Ground-state bootstrap of a soft mode with three components

On the whole of ℝ³, with ħ = 1, H = ½(p_x² + p_y² + p_z²) + V and
  V = 3(x² + y² + z²) − 0.25(x² + y² + z²)² + 0.25(x²y² + x²z² + y²z²) + 0.5(x² + y² + z²)³ − x.
Bound the ground energy E₀ on both sides.

Bounds, including derived ones, are rounded outwards (lower ones down, upper ones up). Widths, growth factors and percentages come from the printed numbers, and keep two significant digits.

Expanded, V = 0.5x⁶ + 1.5x⁴y² + 1.5x⁴z² + 1.5x²y⁴ + 3x²y²z² + 1.5x²z⁴ + 0.5y⁶ + 1.5y⁴z² + 1.5y²z⁴ + 0.5z⁶ − 0.25x⁴ − 0.25x²y² − 0.25x²z² − 0.25y⁴ − 0.25y²z² − 0.25z⁴ + 3x² + 3y² + 3z² − x. The ground state is invariant under z → −z, y → −y and (y, z) → (z, y). The partial derivatives of V are
  V_x = 3x⁵ + 6x³y² + 6x³z² + 3xy⁴ + 6xy²z² + 3xz⁴ − x³ − 0.5xy² − 0.5xz² + 6x − 1
  V_y = 3x⁴y + 6x²y³ + 6x²yz² + 3y⁵ + 6y³z² + 3yz⁴ − 0.5x²y − y³ − 0.5yz² + 6y
  V_z = 3x⁴z + 6x²y²z + 6x²z³ + 3y⁴z + 6y²z³ + 3z⁵ − 0.5x²z − 0.5y²z − z³ + 6z
Stationarity, ⟨[H, O]⟩ = 0, gives
  O = xp_x: ⟨p_x²⟩ = 3⟨x⁶⟩ + 6⟨x⁴y²⟩ + 6⟨x⁴z²⟩ + 3⟨x²y⁴⟩ + 6⟨x²y²z²⟩ + 3⟨x²z⁴⟩ − ⟨x⁴⟩ − 0.5⟨x²y²⟩ − 0.5⟨x²z²⟩ + 6⟨x²⟩ − ⟨x⟩
  O = yp_y: ⟨p_y²⟩ = 3⟨x⁴y²⟩ + 6⟨x²y⁴⟩ + 6⟨x²y²z²⟩ + 3⟨y⁶⟩ + 6⟨y⁴z²⟩ + 3⟨y²z⁴⟩ − 0.5⟨x²y²⟩ − ⟨y⁴⟩ − 0.5⟨y²z²⟩ + 6⟨y²⟩
  O = p_x: 3⟨x⁵⟩ + 6⟨x³y²⟩ + 6⟨x³z²⟩ + 3⟨xy⁴⟩ + 6⟨xy²z²⟩ + 3⟨xz⁴⟩ − ⟨x³⟩ − 0.5⟨xy²⟩ − 0.5⟨xz²⟩ + 6⟨x⟩ − 1 = 0
So E₀ = ⟨ε⟩, with ε = 2x⁶ + 6x⁴y² + 6x⁴z² + 6x²y⁴ + 12x²y²z² + 6x²z⁴ + 2y⁶ + 6y⁴z² + 6y²z⁴ + 2z⁶ − 0.75x⁴ − 0.75x²y² − 0.75x²z² − 0.75y⁴ − 0.75y²z² − 0.75z⁴ + 6x² + 6y² + 6z² − 1.5x.

Every state has ⟨O†O⟩ ≥ 0, and the ground state also has ⟨O†[H, O]⟩ ≥ 0, as O cannot lower its energy. For O = ∂_x + W, with a polynomial W, these are ⟨P⟩ ≥ 0 and ⟨N⟩ ≥ 0, where
  P = xV_x + W² − W_x, N = ½V_xx − 2WV_x + 0.5|∇W|², and likewise in the other variables.

From below:
  O = ∂_x − 0.37 + 2.5x + 0.03x² + 0.01y² + 0.01z² + 0.26x³ + 0.33xy² + 0.33xz²: P₁ = 3.0676x⁶ + 6.1716x⁴y² + 6.1716x⁴z² + 3.1089x²y⁴ + 6.2178x²y²z² + 3.1089x²z⁴ + 0.0156x⁵ + 0.025x³y² + 0.025x³z² + 0.0066xy⁴ + 0.0132xy²z² + 0.0066xz⁴ + 0.3009x⁴ + 1.1506x²y² + 1.1506x²z² + 0.0001y⁴ + 0.0002y²z² + 0.0001z⁴ − 0.0424x³ − 0.1942xy² − 0.1942xz² + 11.4478x² − 0.3374y² − 0.3374z² − 2.91x − 2.3631
  O = ∂_y + 2.6y + 0.03xy + 0.25x²y + 0.23y³ + 0.28yz²: P₂ = 3.0625x⁴y² + 6.115x²y⁴ + 6.14x²y²z² + 3.0529y⁶ + 6.1288y⁴z² + 3.0784y²z⁴ + 0.015x³y² + 0.0138xy⁴ + 0.0168xy²z² + 0.8009x²y² + 0.196y⁴ + 0.956y²z² + 0.156xy² − 0.25x² + 12.07y² − 0.28z² − 0.03x − 2.6
  O = ∂_z + 2.6z + 0.03xz + 0.25x²z + 0.28y²z + 0.23z³: P₃ = 3.0625x⁴z² + 6.14x²y²z² + 6.115x²z⁴ + 3.0784y⁴z² + 6.1288y²z⁴ + 3.0529z⁶ + 0.015x³z² + 0.0168xy²z² + 0.0138xz⁴ + 0.8009x²z² + 0.956y²z² + 0.196z⁴ + 0.156xz² − 0.25x² − 0.28y² + 12.07z² − 0.03x − 2.6
  ε − 0.506P₁ − 0.492P₂ − 0.492P₃ − 0.002V_x = 0.4477944x⁶ + 1.3704204x⁴y² + 1.3704204x⁴z² + 1.4183166x²y⁴ + 2.8120332x²y²z² + 1.4183166x²z⁴ + 0.4979732y⁶ + 1.4700576y⁴z² + 1.4700576y²z⁴ + 0.4979732z⁶ − 0.0138936x⁵ − 0.03203x³y² − 0.03203x³z² − 0.0161292xy⁴ − 0.0352104xy²z² − 0.0161292xz⁴ − 0.9022554x⁴ − 1.7262464x²y² − 1.7262464x²z² − 0.8464826y⁴ − 1.6908052y²z² − 0.8464826z⁴ + 0.0234544x³ + 0.0225132xy² + 0.0225132xz² + 0.4534132x² + 0.3700444y² + 0.3700444z² − 0.01002x + 3.7561286
This is 3.752 plus a sum of squares, whose exact Gram blocks have sizes 6, 5 and 5.
Hence E₀ ≥ 3.752.

From above:
  O = ∂_x + 3x: N₄ = −18x⁶ − 36x⁴y² − 36x⁴z² − 18x²y⁴ − 36x²y²z² − 18x²z⁴ + 13.5x⁴ + 12x²y² + 12x²z² + 1.5y⁴ + 3y²z² + 1.5z⁴ − 37.5x² − 0.25y² − 0.25z² + 6x + 7.5
  O = ∂_y + 3y: N₅ = −18x⁴y² − 36x²y⁴ − 36x²y²z² − 18y⁶ − 36y⁴z² − 18y²z⁴ + 1.5x⁴ + 12x²y² + 3x²z² + 13.5y⁴ + 12y²z² + 1.5z⁴ − 0.25x² − 37.5y² − 0.25z² + 7.5
  O = ∂_z + 3z: N₆ = −18x⁴z² − 36x²y²z² − 36x²z⁴ − 18y⁴z² − 36y²z⁴ − 18z⁶ + 1.5x⁴ + 3x²y² + 12x²z² + 1.5y⁴ + 12y²z² + 13.5z⁴ − 0.25x² − 0.25y² − 37.5z² + 7.5
  −ε − 0.185N₄ − 0.184N₅ − 0.184N₆ − 0.054V_x = 1.33x⁶ + 3.972x⁴y² + 3.972x⁴z² + 3.954x²y⁴ + 7.908x²y²z² + 3.954x²z⁴ + 1.312y⁶ + 3.936y⁴z² + 3.936y²z⁴ + 1.312z⁶ − 0.162x⁵ − 0.324x³y² − 0.324x³z² − 0.162xy⁴ − 0.324xy²z² − 0.162xz⁴ − 2.2995x⁴ − 4.23x²y² − 4.23x²z² − 2.2875y⁴ − 4.221y²z² − 2.2875z⁴ + 0.054x³ + 0.027xy² + 0.027xz² + 1.0295x² + 0.99225y² + 0.99225z² + 0.066x − 4.0935
This is −4.11 plus a sum of squares, whose exact Gram blocks have sizes 8, 4 and 4.
Hence E₀ ≤ 4.11.

Give weight 1 to x, y and z and weight 3 to each momentum. Both conditions, for all O up to a total weight, and stationarity, for products of two such O, form a semidefinite program in the moments. Its least and greatest ⟨H⟩ bound E₀, and its duals are checked exactly. The width between the bounds is relative to the zero-point energy, E₀ − min V ≈ 3.91.

constraints | free moments | lower | upper | width | seconds
⟨V⟩ with position moments only | 19 | −0.0836 | none | — | 0.03
weight 3, without ⟨O†[H, O]⟩ ≥ 0 | 18 | 3.760 | none | — | 0.06
weight 3 (23 operators) | 24 | 3.760 | 4.06 | 0.077 | 0.1
weight 4 (47 operators) | 52 | 3.817 | 3.843 | 0.0066 | 0.3
weight 5 (86 operators) | 94 | 3.82815 | 3.82881 | 1.7×10⁻⁴ | 1
weight 6 (150 operators) | 150 | 3.8282662 | 3.8282799 | 3.5×10⁻⁶ | 6
weight 7 (249 operators) | 239 | 3.82827191 | 3.82827194 | 7.7×10⁻⁹ | 49

Trial states give E₀ ≤ 3.8361 (Hartree product) and E₀ ≤ 3.82827193 (24 oscillator states a variable). The bootstrap's upper bound passes the first at weight 5.

With constraints left out at weight 5, each bound's distance from the opposite end of the best interval, [3.82827191, 3.82827193], grows by the factor in brackets:

restriction | lower | upper
no O above weight 3 mixes three variables | 3.82811 (×1.3) | 3.82926 (×1.8)
⟨O†O⟩ only without momenta | 3.34 (×4000) | 3.886 (×110)
⟨O†[H, O]⟩ ≥ 0 only to weight 4, stationarity kept | 3.82811 (×1.3) | 3.8343 (×11)
⟨O†O⟩ only to weight 4 | 3.8189 (×77) | 3.841 (×24)
no O of weight 5 acts on y or z | 3.8196 (×71) | 3.840 (×22)

The same constraints bound other means. The further columns are uncertified.

mean of | certified at weight 5 | a loose optimum at weight 3, without ⟨O†[H, O]⟩ ≥ 0 | Hartree product state
x | [0.12246, 0.12262] | 0.13 | 0.12
x² | [0.18875, 0.18891] | 0.19 | 0.19
y² | [0.17481, 0.17491] | 0.18 | 0.17
x²y² | [0.03135, 0.03144] | 0.035 | 0.032
y²z² | [0.02916, 0.02927] | 0.032 | 0.030
x⁴ | [0.10121, 0.10146] | 0.11 | 0.099
p_x² | [1.44883, 1.44937] | 1.40 | 1.46

O = y − 0.02xy − 0.06x²y − 0.05y³ − 0.06yz² has zero mean, ⟨O[H, O]⟩ ≤ 0.4523 and ⟨O²⟩ ≥ 0.1584, so E₁ − E₀ ≤ 2.856 (diagonalization gives 2.853). The variance of y is at least 0.174, so the dipole sum rule makes its polarizability at least 4 × 0.174² ≥ 0.121. A Gaussian with variances 0.17, 0.17 and 0.17, centred at (0.12, 0, 0), gives E₀ ≤ 3.8476, above the best upper bound by 0.49% of the zero-point energy.